Cutting a 12-site piece of the triangular lattice into fragments: lower bounds in the Hubbard model

The sites, with one orbital each, lie on a triangular grid:

     1   2
   3   4       5
 6       7   8   9
  10  11
    12

The 16 nearest-neighbour bonds are 1–2, 3–4, 7–8–9, 10–11–12, 1–3, 1–4, 2–4, 3–6, 4–7, 5–8, 5–9, 6–10, 7–11 and 10–12. The Hamiltonian is H = −t Σ hᵢⱼ + U Σ nᵢ↑nᵢ↓, where hᵢⱼ = Σσ (c†ᵢσ cⱼσ + h.c.) hops along a bond. Here t = 1 and U = 2, so energies are in units of t.

We bound E₀, the lowest energy of this finite lattice model with 12 electrons, using interacting pieces of at most five sites.

Bounds are rounded outwards (lower ones down, upper ones up), unless marked “about”. Gaps and percentages come from the printed numbers.

From above, the best determinant found, which breaks spin symmetry with |n↑ − n↓| up to 0.35, gives −10.306 and a Lanczos vector of spin 0 over 853,776 determinants gives E₀ ≤ −11.024, with a hopping energy of −15.7. For a lower bound, put xᵢ = nᵢ − 1 and qᵢ = xᵢ²/2. Since Σxᵢ = 0, the on-site terms equal 2Σqᵢ, and any multiple μΣxᵢ can be subtracted. If H is cut into pieces, E₀ is at least the sum of their lowest eigenvalues, each taken over all electron numbers N and spins S (Anderson's bound).

Start with the bonds. Each term is shared equally among those of the 16 pieces that contain it. Here μ = 0. Like pieces share a row.

piece | how many | N, S | energy ≥
−h₁₂ + (2/3)q₁ + q₂ | 7 | 2, 0 | −1.6263
−h₁₃ + (2/3)(q₁ + q₃) | 4 | 2, 0 | −1.6943
−h₁₄ + (2/3)q₁ + (1/2)q₄ | 3 | 2, 0 | −1.7295
−h₂₄ + q₂ + (1/2)q₄ | 1 | 2, 0 | −1.6599
−h₅₉ + q₅ + q₉ | 1 | 2, 0 | −1.5616

So E₀ ≥ −7×1.6263 − 4×1.6943 − 3×1.7295 − 1.6599 − 1.5616 = −26.5713. The pieces' ground states disagree: ⟨q₁⟩ is 0.199 in {1, 2} but 0.214 in {1, 4} (the symmetry-averaged trial state has 0.203). Moving a little of a term to the piece where it contributes the higher energy raises the sum.

The next table tunes the shares, then adds a free-electron piece that spans the whole graph (its minimum is −Σ|one-electron levels|), and then lets overlapping pieces trade terms Sᵢ·Sⱼ, xᵢxⱼ and longer hops that cancel in the sum. Each entry has its own tuned μ. A piece that lies inside a larger one is dropped.

pieces | how many | sites in each | equal | tuned | free piece | trades | gap/hopping energy | seconds
bonds | 16 | 2 | −26.58 | −26.56 | −14.79 | −14.79 | 24% | 1
stars (a site and its neighbours) | 7 | 3–5 | −13.60 | −12.15 | −12.00 | −11.64 | 3.9% | 1.9
connected triples | 21 | 3 | −17.28 | −14.06 | −12.65 | −12.60 | 10% | 2.9
connected sets of four | 31 | 4 | −17.83 | −12.22 | −12.06 | −11.68 | 4.2% | 17

For the stars, the three steps remove 56%, 6% and 14% of the equal shares' gap. Without the free piece, the tuned bonds do worse than simply dropping U, which gives about −16.60.

Here is a whole certificate on the stars, with the shares from the column “free piece” rounded. Here μ = 0.55. One piece is left with no terms. A piece's slack is its mean in the trial state less its bound.

piece | copies | N, S | energy ≥ | slack
−0.8(h₁₂ + h₂₄) − 0.65(h₁₃ + h₃₄) − 0.75h₁₄ − 0.2h₄₇ + 2(q₁ + q₂ + q₄) + 1.25q₃ + 0.1q₇ − 0.35x₁ − 0.5x₂ − 0.05x₃ − 0.25x₄ + 0.05x₇ | 1 | 5, 1/2 | −2.098 | 0.154
−0.5h₃₆ − 0.45h₆,₁₀ + 0.75q₃ + 1.95q₆ + 0.5q₁₀ − 0.25x₃ − 0.5x₆ − 0.05x₁₀ | 1 | 3, 1/2 | −0.801 | 0.174
−0.4h₄₇ − 0.5h₇₈ − 0.45h₇,₁₁ + 1.85q₇ + 0.15q₈ − 0.45x₇ − 0.05x₈ | 1 | tie, 4 to 6 electrons | −1.185 | 0.178
−0.9(h₅₈ + h₈₉) − 0.95h₅₉ − 0.1h₇₈ + 2(q₅ + q₉) + 0.05q₇ + 1.85q₈ − 0.5(x₅ + x₉) + 0.05x₇ − 0.4x₈ | 1 | 3, 1/2 | −1.811 | 0.064
−0.15h₆,₁₀ − 0.35h₁₀,₁₁ − 0.4h₁₀,₁₂ − 0.3h₁₁,₁₂ + 0.05q₆ + 1.1q₁₀ + 0.45q₁₁ + 0.9q₁₂ + 0.05x₆ − 0.15x₁₀ − 0.2(x₁₁ + x₁₂) | 1 | 4, 0 | −0.758 | 0.099
−0.15h₇,₁₁ − 0.4h₁₀,₁₁ − 0.35h₁₀,₁₂ − 0.5h₁₁,₁₂ + 0.4q₁₀ + 1.55q₁₁ + 1.1q₁₂ + 0.05x₇ − 0.25x₁₀ − 0.2(x₁₁ + x₁₂) | 1 | 4, 0 | −0.871 | 0.101
−0.2(h₁₂ + h₂₄ + h₁₁,₁₂) − 0.35(h₁₃ + h₃₄) − 0.25(h₁₄ + h₁₀,₁₁ + h₁₀,₁₂) − 0.5h₃₆ − 0.4(h₄₇ + h₆,₁₀ + h₇₈ + h₇,₁₁) − 0.1(h₅₈ + h₈₉) − 0.05h₅₉ − 0.2x₁ − 0.05(x₂ + x₅ + x₉) − 0.25(x₃ + x₇) − 0.3x₄ − 0.1(x₆ + x₈ + x₁₀) − 0.15(x₁₁ + x₁₂) | 1 | free | −4.520 | 0.249

So E₀ ≥ −2.098 − 0.801 − 1.185 − 1.811 − 0.758 − 0.871 − 4.520 = −12.044. The slacks add up to 1.019, which is this certificate's gap up to rounding, and 24% of that lies in the free piece. The best entry in the table of all the cuts gives −11.64 ≤ E₀ ≤ −11.024.